A one-dimensional cluster A₃B₂ with contact forces

The real line holds three bosons A of mass 2 and two bosons B of mass 1. H = Σpᵢ²/2mᵢ + Σgᵢⱼδ(xᵢ − xⱼ) over ten pairs (ħ = 1), where g(AA) = 0, g(AB) = −1 and g(BB) = −1. Is A₃B₂ stable, and where is the bottom E of its spectrum?

Decimal bounds, including those on the margin of stability, are rounded outwards (lower ones down, upper ones up). Percentages come from the printed bounds.

A pair of reduced mass μ has the cusp exp(−κ|x|), with κ = −μg: κ(AA) = 0 × 1 = 0, κ(AB) = 1 × 2/3 = 2/3 and κ(BB) = 1 × 1/2 = 1/2. So AB is bound at −½ × 2/3 × 1 = −1/3 and B₂ is bound at −½ × 1/2 × 1 = −1/4.

Hall–Post: the internal kinetic energy is the sum of the pairs' relative ones with weights (mᵢ + mⱼ)/8, and each weight divides that pair's energy. That gives E ≥ −6 × (1/3)/(3/8) − (1/4)/(1/4) = −19/3 ≥ −6.3334.

Barta: E is at least the least Hψ/ψ of any positive ψ. The product ψ of the ten cusps cancels every δ, and decays in each gap at the rate a = Σκ of the pairs spanning it. With vᵢ = −∂ᵢ ln ψ/mᵢ, the six orderings up to reflection have
ordering | a | v | Hψ/ψ = −Σ½mv² | probability
AAABB | 4/3, 8/3, 4, 5/2 | −2/3, −2/3, −2/3, 3/2, 5/2 | −4/9 − 4/9 − 4/9 − 9/8 − 25/8 = −67/12 | 0.1068
AABAB | 4/3, 8/3, 5/2, 5/2 | −2/3, −2/3, 1/6, 0, 5/2 | −4/9 − 4/9 − 1/72 − 25/8 = −145/36 | 0.1709
AABBA | 4/3, 8/3, 5/2, 4/3 | −2/3, −2/3, 1/6, 7/6, 2/3 | −4/9 − 4/9 − 1/72 − 49/72 − 4/9 = −73/36 | 0.3205
ABAAB | 4/3, 5/2, 5/2, 5/2 | −2/3, −7/6, 0, 0, 5/2 | −4/9 − 49/72 − 25/8 = −17/4 | 0.1823
ABABA | 4/3, 5/2, 5/2, 4/3 | −2/3, −7/6, 0, 7/6, 2/3 | −4/9 − 49/72 − 49/72 − 4/9 = −9/4 | 0.1709
BAAAB | 5/2, 5/2, 5/2, 5/2 | −5/2, 0, 0, 0, 5/2 | −25/8 − 25/8 = −25/4 | 0.0486
The least value, in BAAAB, proves E ≥ −25/4 = −6.2500. The probabilities go as 1/Πa, halved for ABABA and BAAAB with no separate mirror image, and averaging with their unrounded values gives E ≤ −35785/10532 ≤ −3.3977.

The v need not be a gradient. Squaring ∂ᵢ + mᵢvᵢ proves E ≥ −max Σ½mv² whenever the separation speeds of two neighbours, before and after their exchange, add up to at least −2g: 0 for AA, 2 for AB and 2 for BB. The optimum rounds to this, with v reversed and negated in mirror images.
ordering | v | Σ½mv²
AAABB | −0.54, −0.54, −0.54, 1.13, 2.13 | 3.7817
AABAB | −0.77, −0.77, 0.07, 0.4, 2.2 | 3.76825
AABBA | −0.9, −0.9, 0.06, 1.06, 1.26 | 3.7712
ABAAB | −1.01, −0.95, 0.21, 0.21, 2.1 | 3.76455
ABABA | −1.15, −1.04, 0, 1.04, 1.15 | 3.7266
BAAAB | −1.94, 0, 0, 0, 1.94 | 3.7636
In ABAAB, for instance, AB has 0.06 + 1.94 = 2 with BAAAB, BA has 1.16 + 0.84 = 2 with AABAB, AA has 2 × 0 = 0 and AB has 1.89 + 0.11 = 2 with ABABA. Hence E ≥ −3.7817.

For an upper bound, let the rate in a gap depend freely on the two groups that it separates: a = 1.8 for A–A₂B₂, 2.2 for B–A₃B, 3 for A₂–AB₂, 2.8 for AB–A₂B and 3.6 for B₂–A₃.
ordering | probability, rounded to sum to 1 | v | Σ½mv² | contacts Σga
AAABB | 0.1506 | −0.9, −0.6, −0.3, 1.4, 2.2 | 4.660 | −3.6 − 2.2 = −5.8
AABAB | 0.1936 | −0.9, −0.6, 0.2, 0.3, 2.2 | 3.700 | −3 − 2.8 − 2.2 = −8
AABBA | 0.2366 | −0.9, −0.6, 0.2, 1, 0.9 | 2.500 | −3 − 2.8 − 1.8 = −7.6
ABAAB | 0.2075 | −0.9, −1, 0, 0.3, 2.2 | 3.820 | −1.8 − 2.8 − 2.2 = −6.8
ABABA | 0.1268 | −0.9, −1, 0, 1, 0.9 | 2.620 | −1.8 − 2.8 − 2.8 − 1.8 = −9.2
BAAAB | 0.0849 | −2.2, −0.3, 0, 0.3, 2.2 | 5.020 | −2.2 − 2.2 = −4.4
The unrounded entries give E ≤ −3.6110, and sums of 3, 8 and 24 such functions, with identical particles told apart and then symmetrized, give −3.6322, −3.6532 and −3.6632 (5.8 s).

Against E ≤ −3.6632, relative gaps are 73% for Hall–Post, 71% for Barta and 2.8% for the unrounded v, whose bound is −3.7660 (10 ms). Uncertified, the optimum's multipliers (and the trial state) give probability 0.181 (0.215) to AABBA, 0.214 (0.212) to ABAAB and 0.206 (0.202) to AABAB, the trial state's three likeliest orderings, while ⟨δ⟩ is 0.75 (0.82) for AA, 1.08 (1.05) for AB and 1.05 (1.02) for BB.

The same bound on the fragments gives thresholds of at least −2.4178 for A + A₂B₂, at least −1.2510 for B + A₃B, at least −1.2223 for A₂ + AB₂, at least −1.0974 for AB + A₂B and −1/4 for B₂ + A₃. So A₃B₂ is stable, by at least 1.2454, or about 34% of |E|.